An entropy bound for a polygonal well

(a) A particle in the plane has H = −∇² + N² (ħ²/2m = 1), where N = max[|−3x − y|, |−x − 2y|, |3x|]. Enclose its lowest energy E₀.
(b) As in (a), with N = max[|y − 3x|, |−3x − y|, |−x − 2y|].
(c) As in (a), with N = max[|−x − 2y|, |6x − y|, |3x + y|].

Bounds are rounded outwards (lower ones down, upper ones up). Percentage gaps come from the rounded numbers as printed.

(a) Cut the polygon N ≤ 1 into triangles from the origin, which come in opposite pairs. Half of the polygon's sides are
  −3x − y = 1 from (−1/3, 0) to (−1/5, −2/5): area 1/15, |∇N|² = 10
  −x − 2y = 1 from (−1/5, −2/5) to (1/3, −2/3): area 2/15, |∇N|² = 5
  3x = 1 from (1/3, −2/3) to (1/3, 0): area 1/9, |∇N|² = 9
So its area is A = 2(1/15 + 2/15 + 1/9) = 28/45, and |∇N|² has the mean μ = 2(2/3 + 2/3 + 1)/(28/45) = 15/2.

The logarithmic Sobolev inequality and Gibbs's principle give βE₀ ≥ 2 + ln(πβ/Z) for every β > 0, where Z = ∫exp(−βN²) = A/β. The best β makes the right side 2. The logarithmic Sobolev bound is E₀ ≥ 2√(π/A) = 2√(45π/28) = 3√35·√π/7 > 4.49.

A maximum exceeds an average, so N² ≥ (1/2)(−3x − y)² + (1/4)(−x − 2y)² + (1/4)(3x)² = 7x² + 4xy + 3y²/2. With that oscillator's matrix M, E₀ ≥ √(tr M + 2√det M) = √(17/2 + 2√(13/2)) = √(17/2 + √26) > 3.68, which is worse.

The state exp(−aN²/2) has the energy μa + 1/a. The best width of the trial state gives E₀ ≤ 2√μ = 2√(15/2) = √30 < 5.48.

So 4.49 ≤ E₀ ≤ 5.48, a gap of 18% of the upper bound. A grid gives about 4.79 (uncertified).

(b) Half of the polygon's sides are
  y − 3x = 1 from (−1/7, 4/7) to (−1/3, 0): area 2/21, |∇N|² = 10
  −3x − y = 1 from (−1/3, 0) to (−1/5, −2/5): area 1/15, |∇N|² = 10
  −x − 2y = 1 from (−1/5, −2/5) to (1/7, −4/7): area 3/35, |∇N|² = 5
So its area is A = 2(2/21 + 1/15 + 3/35) = 52/105, and |∇N|² has the mean μ = 2(20/21 + 2/3 + 3/7)/(52/105) = 215/26.

The logarithmic Sobolev bound is E₀ ≥ 2√(π/A) = 2√(105π/52) = √1365·√π/13 > 5.03.

A maximum exceeds an average, so N² ≥ (1/2)(y − 3x)² + (1/2)(−3x − y)² = 9x² + y². With that oscillator's matrix M, E₀ ≥ √(tr M + 2√det M) = √(10 + 2√9) = 4, which is worse.

The best width of the trial state gives E₀ ≤ 2√μ = 2√(215/26) = √5590/13 < 5.76.

So 5.03 ≤ E₀ ≤ 5.76, a gap of 13% of the upper bound. A grid gives about 5.24 (uncertified).

(c) Half of the polygon's sides are
  −x − 2y = 1 from (−1/5, −2/5) to (1/13, −7/13): area 9/130, |∇N|² = 5
  6x − y = 1 from (1/13, −7/13) to (2/9, 1/3): area 17/234, |∇N|² = 37
  3x + y = 1 from (2/9, 1/3) to (1/5, 2/5): area 1/90, |∇N|² = 10
So its area is A = 2(9/130 + 17/234 + 1/90) = 179/585, and |∇N|² has the mean μ = 2(9/26 + 629/234 + 1/9)/(179/585) = 3680/179.

The logarithmic Sobolev bound is E₀ ≥ 2√(π/A) = 2√(585π/179) = 6√11635·√π/179 > 6.40.

A maximum exceeds an average, so N² ≥ (1/6)(−x − 2y)² + (5/6)(6x − y)² = 181x²/6 − 28xy/3 + 3y²/2. With that oscillator's matrix M, E₀ ≥ √(tr M + 2√det M) = √(95/3 + 2√(845/36)) = √(95/3 + 13√5/3) > 6.43, which is better.

The best width of the trial state gives E₀ ≤ 2√μ = 2√(3680/179) = 8√41170/179 < 9.07.

So 6.43 ≤ E₀ ≤ 9.07, a gap of 29% of the upper bound. A grid gives about 7.58 (uncertified).